A two-dimensional donor with Rashba coupling, in an in-plane Zeeman field

In effective atomic units, H = ½p² + 1.5(σ_xp_y − σ_yp_x) − ½σ_x − 1/r, with Pauli matrices σ. Enclose E, the second level with even parity under x → −x combined with σ_x, in the 2D continuum.

Bounds are rounded outwards (lower ones down, upper ones up). Gaps and percentages come from the printed numbers.

Without the attraction, H₀ has the lowest band ½p² − √((1.5p_y − 0.5)² + (1.5p_x)²). At its minimum the spin lies along the field, and the energy is E₀ = −1.5²/2 − 0.5 = −1.625. Below, a label (m, spin) stands for its normalized projection on the mirror sector, so that m = 0 with ↑ has the spinor (|↑⟩ + |↓⟩)/√2.

Giving 0.15p² to the attraction puts its second level in this sector, n = 3/2, at −(2/9)/0.3. Then the band of H₀ − 0.15p² starts at −1.5²/1.4 − 0.5 = −59/28. Together, E ≥ −2.8479.

To prove E ≥ ε, show that H − ε has at most one negative eigenvalue. For a share t of the kinetic energy, write H − ε = [t(p² + λ²)/2 − 1/r] + W. The bracket is diagonal in the Sturmians, which are Coulomb functions with the common exponent λ and ⟨1/r⟩ = 1. Its entries are tλn − 1, with n = radial nodes + |m| + ½, so only the first few are negative. If W ≥ 0, then W ≥ WP(PWP)⁻¹PW for any projector P (Aronszajn), and with P on a few Sturmians that leaves a finite matrix.

Now P takes all Sturmians with n ≤ N. The upper bound is Rayleigh–Ritz's in the same shells, with its own λ, and both are checked in interval arithmetic.
N | functions | λ | t | lower | upper | gap/binding | seconds, given λ
3/2 | 4 | 2.1 | 0.24 | −2.51 | −0.7 | 3.9 | 0.009
5/2 | 9 | 2.1 | 0.19 | −2.31 | −1.81 | 1.1 | 0.01
9/2 | 25 | 2.1 | 0.142 | −2.130 | −2.058 | 0.15 | 0.01
13/2 | 49 | 2.1 | 0.134 | −2.0985 | −2.0885 | 0.021 | 0.02
19/2 | 100 | 2.1 | 0.133 | −2.09372 | −2.09324 | 0.0010 | 0.03
27/2 | 196 | 2.1 | 0.13 | −2.0934999 | −2.0934921 | 1.7e-5 | 0.04
39/2 | 400 | 2.1 | 0.13 | −2.093496081 | −2.093496069 | 2.6e-8 | 0.2
The binding energy obeys 0.468496069 ≤ E₀ − E ≤ 0.468496081, and relative gaps use its lower end. The earlier lower bound falls short of the best upper one by 161% (shared kinetic energy).

Keeping only the lowest angular momenta, at N = 27/2 and the same λ, with t searched afresh:
max abs(m) | its weight in ψ at N = 39/2 (uncertified) | lower | upper
0 | 0.0212 | −2.87 | −0.7
1 | 0.3379 | −2.43 | −1.83
2 | 0.4567 | −2.24 | −1.97
3 | 0.1519 | −2.125 | −2.073
4 | 0.0279 | −2.0975 | −2.0905

The best Ritz function's moments (uncertified) are ⟨1/r⟩ ≈ 0.841, ⟨r⟩ ≈ 1.61, ⟨σ_xp_y − σ_yp_x⟩ ≈ −1.77 and ⟨σ_x⟩ ≈ 0.696.

Other levels, bounded the same way:
sector | level | lower | upper | level − E ≥ | ≤
odd mirror parity | 1 | −3.50656 | −3.50655 | −1.41307 | −1.41305
even mirror parity | 1 | −4.21539 | −4.21514 | −2.12190 | −2.12164

Varying a factor on the coupling:
factor | E₀ | binding at least | at most
0.3 | −0.60125 | 0.24713 | 0.24714
0.7 | −1.05125 | 0.35518 | 0.35519
1 | −1.625 | 0.46849 | 0.46850
1.4 | −2.705 | 0.63372 | 0.63373